Bound states of a network with five attractive vertices and four leads

The wires are AD, BC, BE, CD, DJ, EG, FH, GL, HI, HJ, IK, KL of length 1; AB, EF of length 2. Half-infinite leads start at E, I and L (two of them). A continuous ψ has the energy ∫ψ′² + Σαψ(vertex)², with α = −1 at A, C, E and J; α = −1/2 at F; α = 0 at I; α = 1 at B, D, G, H, K and L. Count the levels λ = −κ² below the continuum, and bound them.

Bounds on λ and κ are rounded outwards (lower ones down, upper ones up), and for the supersolution κ coth κℓ is rounded down and κ/sinh κℓ up. Percentages and factors come from the printed bounds, and are rounded up.

For given vertex values, named after the vertices, the least energy is approached with ψ linear on the wires and nearly constant on the leads:

A²/2 + 7B²/2 + C² + 4D² + 3E²/2 + F² + 3G² + 4H² + 2I² + J² + 3K² + 3L² − AB − 2AD − 2BC − 2BE − 2CD − 2DJ − EF − 2EG − 2FH − 2GL − 2HI − 2HJ − 2IK − 2KL
= (1/2)(A − B − 2D)² + (C − B − D)² + 2(B − D − E/2)² − (D + E + J)² + (F − E/2 − H)² + 3(G − E/3 − L/3)² + 2(I − H/2 − K/2)² + 2(J + E/2 − H/2)² + (11/12)(E − 4L/11)² + 2(H − K/4)² + (19/8)(K − 8L/19)² + (444/209)L².

With one negative square, there is exactly one negative level.

Cutting every wire at its midpoint lowers all levels, and forcing ψ = 0 at a vertex's neighbours raises the lowest. Either way, each attractive vertex is left at the centre of a star, whose κ solves one equation.

vertex | cut star | pinned star
A | κ[tanh(κ/2) + tanh(κ)] = 1, κ ≤ 0.888 | unbound: Σ1/ℓ = 3/2 ≥ 1
C, J | κ[2 tanh(κ/2)] = 1, κ ≤ 1.044 | unbound: Σ1/ℓ = 2 ≥ 1
E | κ[1 + 2 tanh(κ/2) + tanh(κ)] = 1, κ ≤ 0.509 | unbound: Σ1/ℓ = 5/2 ≥ 1
F | κ[tanh(κ/2) + tanh(κ)] = 1/2, κ ≤ 0.602 | unbound: Σ1/ℓ = 3/2 ≥ 1/2

So λ₁ ≥ −1.09. No pinned star binds, though the network does.

For given vertex values, the least energy plus κ²∫ψ² is a quadratic form. Its matrix Q has the diagonal α + κ×(leads) + Σκ coth κℓ and the off-diagonals −κ/sinh κℓ. At κ = 0.48, (κ coth κℓ, κ/sinh κℓ) is (1.075, 0.963) for ℓ = 1; (0.644, 0.431) for ℓ = 2. Rounded down and applied to (105, 41, 85, 60, 28, 32, 10, 27, 12, 73, 5, 4), Q gives

A: 0.719×105 − 0.431×41 − 0.963×60 = 0.044
B: 3.794×41 − 0.431×105 − 0.963×(85 + 28) = 1.48
C: 1.150×85 − 0.963×(41 + 60) = 0.487
D: 4.225×60 − 0.963×(105 + 85 + 73) = 0.231
E: 2.274×28 − 0.963×(41 + 10) − 0.431×32 = 0.767
F: 1.219×32 − 0.431×28 − 0.963×27 = 0.939
G: 3.150×10 − 0.963×(28 + 4) = 0.684
H: 4.225×27 − 0.963×(32 + 12 + 73) = 1.404
I: 2.630×12 − 0.963×(27 + 5) = 0.744
J: 1.150×73 − 0.963×(60 + 27) = 0.169
K: 3.150×5 − 0.963×(12 + 4) = 0.342
L: 4.110×4 − 0.963×(10 + 5) = 1.995

Such a positive vector with no negative row (a supersolution) makes Q positive semidefinite, so λ₁ ≥ −0.2304. In general Q has one negative pivot for each level below −κ². Take the pivots from A to L.

At κ = 0.472 they are 0.714, 3.52, 0.883, 1.39, 1.74, 1.11, 2.56, 3.36, 2.34, 0.017, 1.82, 1.33, and at 0.471 the negative one is L's −1.9, so −0.22279 ≤ λ₁ ≤ −0.22184.

Against that upper bound, κ² of the deepest cut star overstates the binding energy by at most a factor of 5.0, and the supersolution, with κ set just above the numerical ground state's, overstates it by at most 3.9%.

With R the inverse of the zero-energy form's matrix, changing one α by −1/Rᵥᵥ makes that form singular, and a level passes through zero.

vertex | α | Rᵥᵥ | the count becomes
A | −1 | 179/444 | 2 for α < −623/179 ≈ −3.48
B | 1 | 59/444 | 2 for α < −385/59 ≈ −6.53
C | −1 | 25/74 | 2 for α < −99/25 ≈ −3.96
D | 1 | −31/444 | 0 for α ≥ 475/31 ≈ 15.3
E | −1 | 128/111 | 2 for α < −239/128 ≈ −1.87
F | −1/2 | 68/37 | 2 for α < −71/68 ≈ −1.04
G | 1 | 245/444 | 2 for α < −199/245 ≈ −0.812
H | 1 | 59/111 | 2 for α < −52/59 ≈ −0.881
I | 0 | 365/444 | 2 for α < −444/365 ≈ −1.22
J | −1 | 135/148 | 2 for α < −283/135 ≈ −2.10
K | 1 | 56/111 | 2 for α < −55/56 ≈ −0.982
L | 1 | 209/444 | 2 for α < −235/209 ≈ −1.12